Twelve spin-polarized electrons on Haldane's sphere at 2l = 21 with V₁ and V₃ repulsion

N = 12 spin-polarized electrons share the 22 orbitals of one Landau level on a sphere, a finite shell with l = 21/2. That is the value 2l = 2 N − 3 of the Moore–Read ν = 1/2 state. With n_m the number of pairs of angular momentum 2l − m (m odd), and Haldane's pseudopotentials V_m as coefficients,
H = n₁ + 0.75 n₃.
Bound the ground-state energy E.

Bounds are rounded outwards (lower ones down, upper ones up), and the certificate's constant down. Gaps come from the printed numbers.

The 11 numbers n_m ≥ 0 sum to 66. Spread evenly over the pair states they give 19.64, the mean energy of all 646,646 states. The occupations 1100000111111110000011 of the L_z orbitals give E ≤ 16.47. An unrestricted determinant (0.2 s) gives E ≤ 16.28. The best vector in 16,660 occupation states (2 s) gives E ≤ 15.17. Gaps to the best upper bound are given as shares of the 4.47 gained below that mean.

Minimizing ⟨H⟩ over mean n_m, under conditions that every state obeys, bounds E from below. The rank-k density multipole has the square G_k = 12 + 2 Σ R_k(m) n_m ≥ 0, where the 6j symbol in R_k(m) = 22(−1)^m{21/2 21/2 21−m; 21/2 21/2 k} makes it a polynomial in x = (21 − m)(22 − m)/241.5 − 1: R₁ = x, R₂ = (483 x² + 2 x − 161)/320. The ten holes form h_m = n_m − (1/11) w_m ≥ 0 pairs in a channel of w_m states, so n₁ ≥ 41/11, n₃ ≥ 37/11, n₅ ≥ 3 and so on.
The G_k with k ≤ 1 leave the bound at the trivial 0.
With G₁ and G₂ alone, the minimum 4.19 has n₁ ≈ 4.20, n₅ ≈ 46.79 and n₂₁ ≈ 15.01, where R₂ ≈ 0.326, −0.478, 1.000 and G₁ = G₂ = 0. Dually, with rounded multipliers, every V_m ≥ 0.1942 + 0.8159 R₁ + 0.6216 R₂, and Σ R_k n_m ≥ −6, so E ≥ 66·0.1942 − 6·1.4375 ≥ 4.19.
With G₁, …, G₃ alone, the minimum 8.82 has n₁ ≈ 8.82, n₅ ≈ 34.55, n₁₃ ≈ 14.56 and n₁₅ = 557/69, where R₃ ≈ −0.083, −0.198, 0.197, −0.163 and G₁ = G₂ = G₃ = 0. Dually, again with rounded multipliers, every V_m ≥ 0.2840 + 0.7074 R₁ + 0.6639 R₂ + 0.2828 R₃, so E ≥ 66·0.2840 − 6·1.6541 ≥ 8.81.
With G₁, …, G₆ alone, the minimum 9.07 has n₁ ≈ 9.08, n₅ ≈ 33.32, n₁₁ ≈ 4.70, n₁₃ ≈ 15.26 and n₂₁ ≈ 3.65, where R₆ ≈ −0.432, −0.168, 0.308, −0.103, 1.000 and G₁ = G₂ = G₃ = G₆ = 0.
With G₁, …, G₈ alone, the minimum 10.65 has n₁ ≈ 9.91, n₃ ≈ 0.989, n₅ ≈ 23.97, n₇ ≈ 4.81, n₉ ≈ 14.18, n₁₅ ≈ 2.38, n₁₇ ≈ 7.27 and n₂₁ ≈ 2.48, where R₈ ≈ −0.204, −0.116, −0.006, 0.223, −0.280, −0.103, −0.421, 1.000 and G₁ = G₂ = G₃ = G₅ = G₆ = G₇ = G₈ = 0.
Each row gives the bound, and the multipole that its minimum violates most, both from unrounded n_m.
conditions | E ≥ | gap | worst multipole | time
G_k, k ≤ 1 | 0.00 | 339% | G₂ = −51 | <1 ms
G_k, k ≤ 2 | 4.19 | 246% | G₇ = −49 | <1 ms
G_k, k ≤ 3 | 8.82 | 142% | G₆ = −17 | <1 ms
G_k, k ≤ 4 | 8.82 | 142% | G₆ = −17 | 1 ms
G_k, k ≤ 5 | 8.82 | 142% | G₆ = −17 | 1 ms
G_k, k ≤ 6 | 9.07 | 136% | G₇ = −30 | 2 ms
G_k, k ≤ 8 | 10.65 | 101% | G₁₃ = −8.0 | 3 ms
G_k, k ≤ 10 | 10.65 | 101% | G₁₃ = −8.0 | 4 ms
G_k, k ≤ 12 | 10.75 | 99% | G₁₃ = −8.0 | 4 ms
G_k, k ≤ 16 | 11.18 | 89% | all ≥ 0 | 5 ms
all G_k, holes | 11.69 | 78% | all ≥ 0 | 10 ms

A rounded certificate for the full linear program subtracts
0.3837 G₁ + 0.312 G₂ + 0.1112 G₃ + 0.0625 G₆ + 0.0613 G₇ + 0.0364 G₁₂ + 0.028 G₁₃ + 0.2872 h₃ + 0.0589 h₁₃ + 0.0046 h₂₁
from H, leaving the constant −10.8838 and pair energies ≥ 0.3419. So E ≥ 66·0.3419 − 10.8838 ≥ 11.68. The best trial state's excess of 3.49 over that sits, by unrounded values, in h₃ (33%), G₃ (21%), G₂ (15%), G₆ (8%), G₇ (7%) and G₁₂ (5%), with the other 11% in smaller terms. The unrounded certificate, which isn't printed, proves the stronger 11.69.

For cubic O, O†O + OO† has no three-body part, so it constrains the n_m too. Its positivity for O = a†a†a† (T1: 27 blocks up to 4×4, 50 ms) gives 13.53 (gap 37%). Adding O = a†a†a (T2: 31 blocks up to 11×11, 0.1 s) gives 14.25 (gap 21%). In all, 14.25 ≤ E ≤ 15.17, with the lower bound from the run with T2, whose own certificate isn't printed.

The mean n_m for m ≤ 19 at each optimum, and the structure factor from all the unrounded n_m (uncertified):
m | x | spread evenly | linear program | + T1, T2 | best trial
1 | 0.74 | 11.71 | 9.17 | 9.17 | 9.65
3 | 0.42 | 10.57 | 3.36 | 6.79 | 7.35
5 | 0.13 | 9.43 | 21.22 | 15.67 | 13.66
7 | −0.13 | 8.29 | 8.76 | 8.92 | 8.81
9 | −0.35 | 7.14 | 7.02 | 7.62 | 7.98
11 | −0.54 | 6.00 | 4.17 | 4.96 | 5.91
13 | −0.70 | 4.86 | 1.55 | 3.16 | 3.96
15 | −0.83 | 3.71 | 1.93 | 3.53 | 3.54
17 | −0.92 | 2.57 | 5.60 | 3.57 | 3.08
19 | −0.98 | 1.43 | 3.13 | 2.16 | 1.75
G_k/12 for k = 1, …, 12, linear program: 0, 0, 0, 2.20, 0.43, 0, 0, 0.39, 1.75, 1.07, 0.83, 0.
+ T1, T2: 0.01, 0.11, 0.30, 1.45, 0.53, 0.30, 0.29, 0.53, 1.05, 0.93, 0.56, 0.29.
Best trial: 0.03, 0.14, 0.55, 1.09, 0.53, 0.36, 0.34, 0.52, 0.92, 0.82, 0.57, 0.36.

With the same H and other fluxes:
2l | E ≥ | E ≤
19 | 16.89 | 17.63
20 | 15.51 | 15.99
21 | 14.25 | 15.17
22 | 13.11 | 14.11
The cusp E(20) + E(22) − 2E(21) lies between −1.72 and 1.60, which leaves its sign open.